Weighted clusters for the transverse-field Ising antiferromagnet on a six-coordinated tetragonal net, J = (1, 1, 1), h = 2

Spins 1/2 with Pauli matrices X, Y, Z sit on an infinite six-coordinated tetragonal net. Its 3D cell has eight sites (A1 to A8), and A7(1,0,1) is A7 shifted by (1,0,1) cells. Each cell's 24 bonds form three symmetry classes:
class 1, J₁ = 1: A1–A3, A1–A7(1,0,1), A2–A4, A2–A6, A3–A5, A4–A8(0,0,2), A5–A7(1,0,−1), A6–A8 (making chains)
class 2, J₂ = 1: A1–A2, A1–A2(1,0,0), A3–A4(0,0,−1), A3–A4(0,−1,−1), A5–A8(0,−1,0), A5–A8(1,−1,0), A6–A7, A6–A7(0,1,0) (making chains)
class 3, J₃ = 1: A1–A1(0,0,1), A2–A2(0,0,1), A3–A3(0,0,1), A4–A4(0,0,1), A5–A5(0,0,1), A6–A6(0,0,1), A7–A7(0,0,1), A8–A8(0,0,1) (making chains)
H = Σ J ZᵢZⱼ − h Σ Xᵢ counts each bond once, with h = 2. Bound the ground-state energy per site, e.

Bounds are rounded outwards (lower ones down, upper ones up), and a tiny safety margin can shift even round values. Unless stated otherwise, gaps and percentages come from the printed numbers.

Let z₁, z₂, z₃ be the means of ⟨ZZ⟩ over each class and x that of ⟨X⟩ over the sites. Then e = z₁ + z₂ + z₃ − 2x. A site's X term anticommutes with its half of its bonds, of norm 3. Their squares add, so e ≥ −√(2² + 3²) ≥ −3.6056.

Any state bounds e from above. These repeat a unit along the given cell vectors, perhaps with commuting or disjoint gates on top, so that interval arithmetic can evaluate them on the infinite lattice.
optimized unit | repeated by | e ≤
16 unentangled spins | (1,0,0) (0,1,0) (0,0,2) | −2.5980
16 spins with 48 commuting gates exp(−iθSᶻSᶻ), one a bond, in local axes | (1,0,0) (0,1,0) (0,0,2) | −2.6358
one 16-site cluster | (1,0,0) (0,1,0) (0,0,2) | −2.6202
one 16-site cluster joined by four 4-site gates | (1,0,0) (0,1,0) (0,0,2) | −2.6380

For Anderson's cluster bound, spread one cell's total couplings, 8 for z₁, 8 for z₂, 8 for z₃ and −16 for x, over the matching terms in a cluster, to make an operator W. Averaged over its symmetry copies, ⟨W⟩ = 8e in the ground state, so e ≥ λ/8 for its lowest eigenvalue λ. The weights can be tuned, and other terms added with weights that cancel over equivalent places, since neither changes that average. These are four of 34 clusters tried with tuned weights, each the best trade-off of bound and simplicity in its size range, except IV, picked as a weaker contrast:
I, a pentagon with two of its 18 neighbours: A1, A2, A4, A3(0,0,1), A3, A4(0,0,−1), A1(0,0,1)
II, a pentagon with four of its 18 neighbours: A1, A2, A4, A3(0,0,1), A3, A4(0,0,−1), A1(0,0,1), A2(0,0,1), A2(0,0,−1)
III, a square with four of its 16 neighbours and two further sites: A1, A2, A2(0,0,1), A1(0,0,1), A4, A3(0,0,1), A3, A4(0,0,1), A4(0,0,−1), A3(0,0,2)
IV, a hexagon with four of its 20 neighbours: A1, A3, A5, A5(0,0,1), A7(1,0,0), A1(0,0,−1), A4(0,0,−1), A6(1,0,0), A4(0,−1,−1), A6(1,−1,0)

The table has certified lower bounds on e, with the number of free weights in brackets. The gap is from a row's best bound to the best trial state's energy, relative to that energy's magnitude, 2.6380.
cluster | sites | bonds by class | equal weights | tuned weights | added pair terms | added three-site terms | gap | seconds
I | 7 | 3+3+3 | −2.9992 | −2.8589 (12) | −2.8268 (42) | −2.8255 (182) | 7.1% | 3
II | 9 | 4+4+5 | −2.8681 | −2.8103 (18) | −2.8022 (80) | not run | 6.2% | 19
III | 10 | 4+5+6 | −2.8479 | −2.7953 (9) | −2.7802 (40) | not run | 5.4% | 3
IV | 10 | 4+4+2 | −3.4395 | −3.3434 (2) | −2.8624 (8) | −2.8622 (15) | 8.5% | 1
On III, tuned weights close 25% of the gap from −2.8479 and added pair terms 7.2%. The 9 sites of II beat the 10 of IV by 0.06.

Number the sites of III from 1 to 10. Each row's terms share its weight evenly.
for | terms | equal weight | mean in a ground state of that W | tuned weight
z₁ | 1–7, 3–8 | 4 | −0.574 | 2.6
z₁ | 2–5, 4–6 | 4 | −0.515 | 5.4
z₂ | 1–2, 3–4 | 3.2 | −0.207 | 3.8
z₂ | 5–6 | 1.6 | −0.567 | 3.1
z₂ | 7–9, 8–10 | 3.2 | −0.594 | 1.1
z₃ | 1–4, 2–3 | 8/3 | −0.592 | 2.3
z₃ | 5–8, 6–7 | 8/3 | −0.666 | 3.3
z₃ | 5–9, 6–10 | 8/3 | −0.557 | 2.4
x | 1, 3 | −3.2 | 0.675 | −2.5
x | 2, 4 | −3.2 | 0.685 | −3.5
x | 5, 6 | −3.2 | 0.536 | −6.9
x | 7, 8 | −3.2 | 0.576 | −2.2
x | 9, 10 | −3.2 | 0.690 | −0.9
Equal weights let z₂ be −0.594 on 7–9 but −0.207 on the equivalent 1–2. Tuning gives these two terms the weights 0.55 and 1.9, and both means become −0.466 in a mixture of the tuned W's lowest states. With these rounded weights, interval Cholesky factorization proves W ≥ −22.3656, so e ≥ −2.7957. The table's −2.7953 comes from a separate certificate, with the weights tuned to seven decimals.

That optimum still tells apart operators that the lattice makes equivalent. Added terms equalize the sets (a), (b) and (c) in turn, each the best of up to four tried, using seven of the 31 further free weights.
set | added terms | mean just before its turn | weight
(a) | Z₁Z₅, Z₃Z₆ | 0.074 | −1.3
(a) | Z₁Z₉, Z₃Z₁₀ | 0.084 | 0.1
(a) | Z₂Z₆, Z₄Z₅ | 0.106 | 3.3
(a) | Z₂Z₇, Z₄Z₈ | 0.063 | −2.1
(b) | Y₁Y₅, Y₃Y₆ | −0.022 | −0.5
(b) | Y₁Y₉, Y₃Y₁₀ | −0.018 | 0
(b) | Y₂Y₆, Y₄Y₅ | 0.011 | 1.4
(b) | Y₂Y₇, Y₄Y₈ | −0.053 | −0.9
(c) | Y₂Y₄ | −0.088 | −0.3
(c) | Y₆Y₈, Y₅Y₇ | −0.012 | 0.3
The 13 earlier weights are now 1.5, 6.5, −0.4, 6.4, 2, −0.1, 4.5, 3.6, −0.2, −1.1, −10.2, −3.1, −1.4. With this rounding, W ≥ −22.2836, so e ≥ −2.7855, a gain of 0.0102. With unrounded weights, the three steps bring 49%, 33% and 17% of the gain (99% in all, owing to rounding). The table's −2.7802 comes from a separate certificate, with all 40 free weights tuned to seven decimals.

The best lower bound is the table's entry for III with added pair terms, whose certificate isn't printed. So −2.7802 ≤ e ≤ −2.6380, which is 0.0400 to 0.1822 below the unentangled state's −2.5980.
uncertified mean | optimum of cluster III | best trial state | difference × coefficient in e
z₁ | −0.4711 | −0.5413 | −0.0702
z₂ | −0.4670 | −0.2919 | 0.1751
z₃ | −0.5589 | −0.6433 | −0.0844
x | 0.6416 | 0.5808 | 0.1216
The last column adds up to 0.1421, which differs from cluster III's gap of 0.1422 owing to rounding.

Retuning cluster III, without added terms, at other values of h gives these bounds, beside its uncertified means:
h | e ≥ | z₁ | z₂ | z₃ | x
0.5 | −2.0640 | −0.48 | −0.54 | −0.91 | 0.27
1 | −2.2472 | −0.51 | −0.53 | −0.77 | 0.44
1.5 | −2.4960 | −0.49 | −0.50 | −0.67 | 0.55
2.5 | −3.1401 | −0.41 | −0.42 | −0.48 | 0.73
3 | −3.5238 | −0.37 | −0.37 | −0.39 | 0.80
4 | −4.3739 | −0.28 | −0.28 | −0.26 | 0.89
Used as a trial state at another h, the original ground state has energy e + (−x)(h − 2), which can't be below that row's bound. Since e ≤ −2.6380, h = 4 gives x ≤ (−4.3739 + 2.6380)/(−2) ≤ 0.868 and h = 1 gives x ≥ (−2.2472 + 2.6380)/1 ≥ 0.390.